Effective mass along ∇x from the ground state's density, in a tetragonal lattice with space group P4̄b2

In the infinite continuum, H = −∇² + (∇²√ρ)/√ρ has ground state √ρ, where

ρ = 1 − 0.15 C₁ + 0.35 C₂ + 0.25 C₃
C₁ = cos z
C₂ = cos 2x sin z − cos 2y sin z
C₃ = sin 2x sin y − sin x sin 2y

The coordinates are the phases of the reciprocal basis vectors, in which ∇² = ∂x² + ∂y² + 0.25∂z². For small k along ∇x the lowest band is φ|k|². Bound φ = m/m*, which is also a mean-field condensate's superfluid fraction at this density.

Bounds and percentage ranges are rounded outwards (lower limits down, upper ones up). Percentages come from the printed numbers.

For periodic u, the state √ρ exp(iκ(x + u)) has energy κ²J, where J = ⟨ρ|∇(x + u)|²⟩ is a mean over the cell. The best u is exact to order κ², so φ = min J. Subdividing the cell proves 0.19 ≤ ρ ≤ 1.81, so φ ≥ 0.19. By Cauchy–Schwarz, any conserved current also gives a lower bound. A uniform one gives φ ≥ 1/⟨1/ρ⟩ ≥ 0.86, and straight streamlines (Leggett) the mean of each line's harmonic mean, φ ≥ 0.92. At fixed x, ρ averages to 1, so no u(x) improves on φ ≤ 1.

Any u has a residual r = ∇·ρ∇(x + u), and correcting it would lower J by exactly ⟨r (−∇·ρ∇)⁻¹ r⟩. Replacing ρ there by its extremes puts the minimum between J − R/0.19 and J − R/1.81, where R = ⟨r (−∇²)⁻¹ r⟩. These 24 waves are needed, with −∇²f = tf:

wave | t | mean square
f₁ = sin 2x sin z | 4.25 | 1/4
f₂ = cos 2x sin y | 5 | 1/4
f₃ = cos x sin 2y | 5 | 1/4
f₄ = sin y sin z | 1.25 | 1/4
f₅ = sin x cos y | 2 | 1/4
f₆ = sin 2x | 4 | 1/2
f₇ = sin 2x sin 2z | 5 | 1/4
f₈ = cos 2x sin y sin z | 5.25 | 1/8
f₉ = cos 2x sin y cos z | 5.25 | 1/8
f₁₀ = cos x sin 2y sin z | 5.25 | 1/8
f₁₁ = cos x sin 2y cos z | 5.25 | 1/8
f₁₂ = sin 2x cos 2y | 8 | 1/4
f₁₃ = sin 2x cos 2y cos 2z | 9 | 1/8
f₁₄ = sin 3x cos y | 10 | 1/4
f₁₅ = sin x cos 3y | 10 | 1/4
f₁₆ = cos 3x sin 2y sin z | 13.25 | 1/8
f₁₇ = cos 2x sin 3y sin z | 13.25 | 1/8
f₁₈ = sin 4x | 16 | 1/2
f₁₉ = sin 4x cos 2z | 17 | 1/4
f₂₀ = cos 4x sin y sin z | 17.25 | 1/8
f₂₁ = cos x sin 4y sin z | 17.25 | 1/8
f₂₂ = sin 3x cos 3y | 18 | 1/4
f₂₃ = sin 4x cos 2y | 20 | 1/4
f₂₄ = sin 2x cos 4y | 20 | 1/4

∇x·∇C₁ = 0, ∇x·∇C₂ = −2 f₁ and ∇x·∇C₃ = 2 f₂ − f₃. So u = 0 has r = −0.7 f₁ + 0.5 f₂ − 0.25 f₃ and R = 0.7²×(1/4)/4.25 + 0.5²×(1/4)/5 + 0.25²×(1/4)/5 ≈ 0.04445, giving 0.766 ≤ φ ≤ 0.976, which gains nothing from below. Next vary u in f₁, f₂ and f₃.

−∇·(C₁∇f₁) = (9/4) f₇
−∇·(C₂∇f₁) = −2 f₁₂ + (9/4) f₁₃ + 2 f₁₈ − (17/8) f₁₉
−∇·(C₃∇f₁) = (1/8) f₄ − (9/8) f₁₀ + (25/8) f₁₆ − (33/8) f₂₀
−∇·(C₁∇f₂) = 5 f₉
−∇·(C₂∇f₂) = (1/2) f₄ + (3/2) f₈ − (7/2) f₁₇ + (9/2) f₂₀
−∇·(C₃∇f₂) = (1/4) f₅ − (5/4) f₁₄ − (5/4) f₁₅ + 2 f₁₈ + (9/4) f₂₂ − (5/2) f₂₃
−∇·(C₁∇f₃) = 5 f₁₁
−∇·(C₂∇f₃) = (3/2) f₁₀ + (7/2) f₁₆ − (9/2) f₂₁
−∇·(C₃∇f₃) = (1/4) f₅ − (1/2) f₆ + (5/4) f₁₄ − (5/4) f₁₅ − (9/4) f₂₂ + (5/2) f₂₄

With coefficients c₁, c₂ and c₃, J = 1 + 0.35 c₁ − 0.25 c₂ + 0.125 c₃ + 1.0625 c₁² + 1.25 c₂² + 1.25 c₃². Near its minimum, u = −0.16 f₁ + 0.1 f₂ − 0.05 f₃ has J ≈ 0.95558 and
r = −0.02 f₁ − 0.0125 f₄ − 0.003125 f₅ − 0.00625 f₆ − 0.054 f₇ − 0.0525 f₈ + 0.075 f₉ − 0.01875 f₁₀ − 0.0375 f₁₁ − 0.112 f₁₂ + 0.126 f₁₃ + 0.046875 f₁₄ + 0.015625 f₁₅ + 0.18625 f₁₆ + 0.1225 f₁₇ + 0.062 f₁₈ − 0.119 f₁₉ − 0.3225 f₂₀ − 0.07875 f₂₁ − 0.084375 f₂₂ + 0.0625 f₂₃ + 0.03125 f₂₄.
Then R ≈ 0.00288 (its largest parts being 26% from f₂₀, 14% from f₁₂ and 11% from f₁₆), so 0.940 ≤ φ ≤ 0.954. The best u has the symmetry of ∇x·∇ρ, and all such waves up to a cutoff give:

symmetrized waves in u | J ≤ | φ ≥ | φ ≤ | width/(1 − φ) | time
23 with t ≤ 5 | 0.956 | 0.940 | 0.954 | 29% | 1 ms
55 with t ≤ 9 | 0.9545 | 0.9437 | 0.9534 | 20% | 2 ms
123 with t ≤ 15.25 | 0.9539 | 0.9457 | 0.9530 | 15% | 3 ms
280 with t ≤ 26 | 0.95204 | 0.95125 | 0.95196 | 1.5% | 5 ms

So 1.05046 ≤ m*/m ≤ 1.05125. Second order in ρ − 1 gives 1 − 0.04445, which is provably too high, by 7.4% to 8.9% of 1 − φ. Along ∇z, φ lies in [0.9847, 0.9848], so that direction is lighter.

Changing the modulation gives:

ρ | second order | certified φ
1 − 0.075 C₁ + 0.175 C₂ + 0.125 C₃ | 0.9889 | [0.9886, 0.9887]
1 + 0.35 C₂ + 0.25 C₃ | 0.9556 | [0.9518, 0.9524]
1 − 0.15 C₁ + 0.25 C₃ | 0.9844 | [0.9838, 0.9839]
1 − 0.15 C₁ + 0.35 C₂ | 0.9712 | [0.9694, 0.9695]